Barta's bound for the XXZ model on a 15-site fragment of the kagome lattice

For 15 spins 1/2, H = Σ (−SᵢˣSⱼˣ − SᵢʸSⱼʸ − 0.5 SᵢᶻSⱼᶻ) over 21 bonds: the path 5–6–…–10, 1–2, 1–4, 2–4, 3–6, 3–7, 4–8, 4–9, 5–11, 6–11, 7–12, 8–12, 9–13, 10–13, 13–14, 13–15, 14–15. Bound the lowest energy E with total Sᶻ = 1/2, and the step from E to the lowest energy with Sᶻ = 3/2.

Bounds are rounded outwards (lower ones down, upper ones up) unless marked “about”, and the stars' minima are rounded down. Errors and the step's range come from the printed bounds.

Every exchange element is −1/2, though the graph has odd loops, so E ≥ min Hψ/ψ for any ψ > 0 on the 6435 configurations with 7 spins down. If a counts antiparallel bonds, ψ = 1 has Hψ/ψ = −2.625 − 0.25a. As a is at most 14 and averages 21×2×7×8/(15×14) = 56/5, −6.125 ≤ E ≤ −5.425.

Take ψ = tᵃ with t = 1.08. Exchanging an antiparallel bond's spins adds −½t^(the change in a) to the diagonal energy. The worst configuration at each a:
a | configurations | down spins of the worst | Hψ/ψ
14 | 1395 | {1,5,6,7,8,10,14} | 0.875 − ½(13 + t⁻²) ≥ −6.054
12 | 2278 | {3,4,5,8,9,11,14} | 0.375 − ½(6t² + 5 + t⁻²) ≥ −6.053
10 | 1797 | {4,5,8,9,11,12,14} | −0.125 − ½(t⁴ + 7t² + 2) ≥ −5.888
8 | 749 | {4,5,8…12} | −0.625 − ½(2t⁴ + 6t²) ≥ −5.485
6 | 191 | {3,5,6,9,10,11,13} | −1.125 − ½(3t⁴ + 3t²) ≥ −4.916
4 | 24 | {1…6,11} | −1.625 − ½(3t⁴ + t²) ≥ −4.249
2 | 1 | {3,5,6,7,8,11,12} | −2.125 − ½(2t⁴) ≥ −3.486
So E ≥ −6.054. Raising t worsens the row a = 12, and lowering it a = 14. Numerically, those values of a hold 38% and 49% of the true state's weight.

For comparison, a star of d bonds with Sᶻ = m has its lowest level at −Δ/4 − ½√((d+1)²/4 + (Δ² − 1)m²) if |m| ≤ (d − 1)/2, where Δ = −0.5 is the zz coupling. Its polarized states, at Δd/4, lie higher. H is half the sum of the stars of 2 and 4 bonds around every site, with the minima 0.125 − ½√(1.5² − 0.75×0.5²) and 0.125 − ½√(2.5² − 0.75×0.5²), so E ≥ ½(−9×0.594 − 6×1.107) = −5.994.

The eigenvector certifies −5.66999 ≤ E ≤ −5.66998. Barta's and Rayleigh's bounds, each optimized, with parameters counted after symmetry and errors relative to that upper end:
  tᵃ (1 parameter): −6.054 (6.8%) and −5.579 (1.6%)
  a factor per bond and site (29 parameters, 0.4 s): −5.849 (3.2%) and −5.626 (0.78%)
  + pairs at distance 2 (47 parameters, 0.9 s): −5.744 (1.3%) and −5.6653 (0.083%)
  + all pairs (68 parameters, 4 s): −5.699 (0.51%) and −5.66975 (0.0041%)
Rayleigh's best t is about 1.155, and at its unrounded value Barta's bound is about −6.7.

With 6 spins down, such functions give [−5.593, −5.56193]. So by them alone the step lies between −5.593 + 5.66975 = 0.07675 and −5.56193 + 5.699 = 0.13707. That sector's eigenvector certifies [−5.56218, −5.56217], and the two eigenvectors narrow the difference to [0.1078, 0.10782].